Bottom of the lowest band, from local energies, in an orthorhombic lattice with space group Pmmn

A particle in the infinite continuum has H = −∇² + V, where

V = −0.3 C₁ + 0.2 C₂ + 0.3 C₃
C₁ = cos z
C₂ = sin x sin y
C₃ = sin y sin z

The coordinates are the phases bᵢ·r of the cell's reciprocal basis, so ∇² = ∂x² + 0.75∂y² + 1.25∂z², with energies in units of ħ²b₁²/2m. Reciprocal vectors G = (h, j, l) have integer entries, and |G|² = h² + 0.75j² + 1.25l². Bound the least energy E₀, which is measured from V's mean.

Bounds are rounded outwards (lower ones down, upper ones up). Percentages come from the printed numbers.

Term by term V ≥ −(0.3×1 + 0.2×1 + 0.3×1) = −0.8, and subdividing the cell proves V ≥ v = −0.625. To improve on E₀ ≥ −0.625, write H = (∇ + ∇S)†·(∇ + ∇S) + ε, with S real and periodic. Here ε = V + ∇²S − |∇S|² is the local energy of exp(−S). The first term is nonnegative and annihilates exp(−S), so min ε ≤ E₀ ≤ max ε (Barta).

Build S from C₁, C₂ and C₃. Each symmetrized wave C below has −∇²C = tC, so its coefficient in ∇Cᵢ·∇Cⱼ is that in CᵢCⱼ times (tᵢ + tⱼ − t)/2.

wave | t | size at most
C₁ | 1.25 | 1
C₂ | 1.75 | 1
C₃ | 2 | 1
C₄ = sin x sin z | 2.25 | 1
C₅ = sin x sin y cos z | 3 | 1
C₆ = cos 2y | 3 | 1
C₇ = cos 2x | 4 | 1
C₈ = cos 2z | 5 | 1
C₉ = sin x cos 2y sin z | 5.25 | 1
C₁₀ = sin y sin 2z | 5.75 | 1
C₁₁ = cos 2x cos 2y | 7 | 1
C₁₂ = cos 2y cos 2z | 8 | 1

C₁² = 1/2 + (1/2) C₈, so |∇C₁|² = 5/8 − (5/8) C₈
C₁C₂ = C₅, so ∇C₁·∇C₂ = 0
C₁C₃ = (1/2) C₁₀, so ∇C₁·∇C₃ = −(5/8) C₁₀
C₂² = 1/4 − (1/4) C₆ − (1/4) C₇ + (1/4) C₁₁, so |∇C₂|² = 7/16 − (1/16) C₆ + (1/16) C₇ − (7/16) C₁₁
C₂C₃ = (1/2) C₄ − (1/2) C₉, so ∇C₂·∇C₃ = (3/8) C₄ + (3/8) C₉
C₃² = 1/4 − (1/4) C₆ − (1/4) C₈ + (1/4) C₁₂, so |∇C₃|² = 1/2 − (1/8) C₆ + (1/8) C₈ − (1/2) C₁₂

For S = s₁C₁ + s₂C₂ + s₃C₃, ε has mean −0.625 s₁² − 0.4375 s₂² − 0.5 s₃², and its terms include C₁ times −0.3 − 1.25 s₁, C₂ times 0.2 − 1.75 s₂ and C₃ times 0.3 − 2 s₃.

The coefficients −0.24, 4/35 and 0.15 would make ∇²S cancel V. Tuned for a term-by-term estimate, S = −0.24 C₁ + 0.11 C₂ + 0.15 C₃ gives
ε = −0.05254375 + 0.0075 C₂ − 0.012375 C₄ + 0.00356875 C₆ − 0.00075625 C₇ + 0.0331875 C₈ − 0.012375 C₉ − 0.045 C₁₀ + 0.00529375 C₁₁ + 0.01125 C₁₂.
The waves add up to at most 0.13131 in size, so E₀ ≥ −0.1839.

Tuned for the true minimum, S = −0.19 C₁ + 0.11 C₂ + 0.13 C₃ gives
ε = −0.03630625 − 0.0625 C₁ + 0.0075 C₂ + 0.04 C₃ − 0.010725 C₄ + 0.00286875 C₆ − 0.00075625 C₇ + 0.02045 C₈ − 0.010725 C₉ − 0.030875 C₁₀ + 0.00529375 C₁₁ + 0.00845 C₁₂.
At (0, π/2, 3π/2), ε ≈ −0.0972, and subdivision proves −0.1059 ≤ ε ≤ 0.082 everywhere.

Since min ε is concave in S, it can be maximized numerically, and then proved by subdivision. The listed waves join S in order of their terms' sizes in the last ε above. The shortfall is measured from the upper end of −0.0517334 ≤ E₀ ≤ −0.0517333, which Ritz's method and a Schur complement give in 705 fully symmetric functions (the ground state is positive, so it has that symmetry).

waves in S | rounded coefficients of C₁, C₂, C₃ | E₀ ≥ | relative shortfall | time
C₁, C₂ and C₃ | −0.20, 0.11, 0.14 | −0.1048 | 103% | 83 ms
+ C₈, C₁₀ | −0.23, 0.11, 0.14 | −0.0823 | 59% | 74 ms
+ C₄, C₉, C₁₂ | −0.23, 0.11, 0.15 | −0.0668 | 29% | 0.1 s
+ C₅, C₆, C₇, C₁₁ | −0.23, 0.11, 0.15 | −0.0574 | 11% | 0.6 s
+ 12 more from the previous row's ε | −0.24, 0.11, 0.15 | −0.05261 | 1.7% | 3.8 s
+ 24 more from the previous row's ε | −0.24, 0.11, 0.15 | −0.051784 | 0.098% | 1.5 s

The dual of the first row minimizes the energy over densities subject only to the uncertainty relation ⟨−∇²⟩ ≥ (25/64) ⟨C₁⟩²/⟨5/8 − (5/8) C₈⟩ and those for other mixtures of C₁, C₂ and C₃. These means are uncertified:

mean of | relaxed density | ground state
C₁ | 0.33 | 0.23
C₂ | −0.19 | −0.06
C₃ | −0.15 | −0.07
−∇² | 0.080 | 0.049

Second-order perturbation theory gives −0.3²×(1/2)/1.25 − 0.2²×(1/4)/1.75 − 0.3²×(1/4)/2 ≈ −0.05296, which is provably too low, by about 2.4% of |E₀|.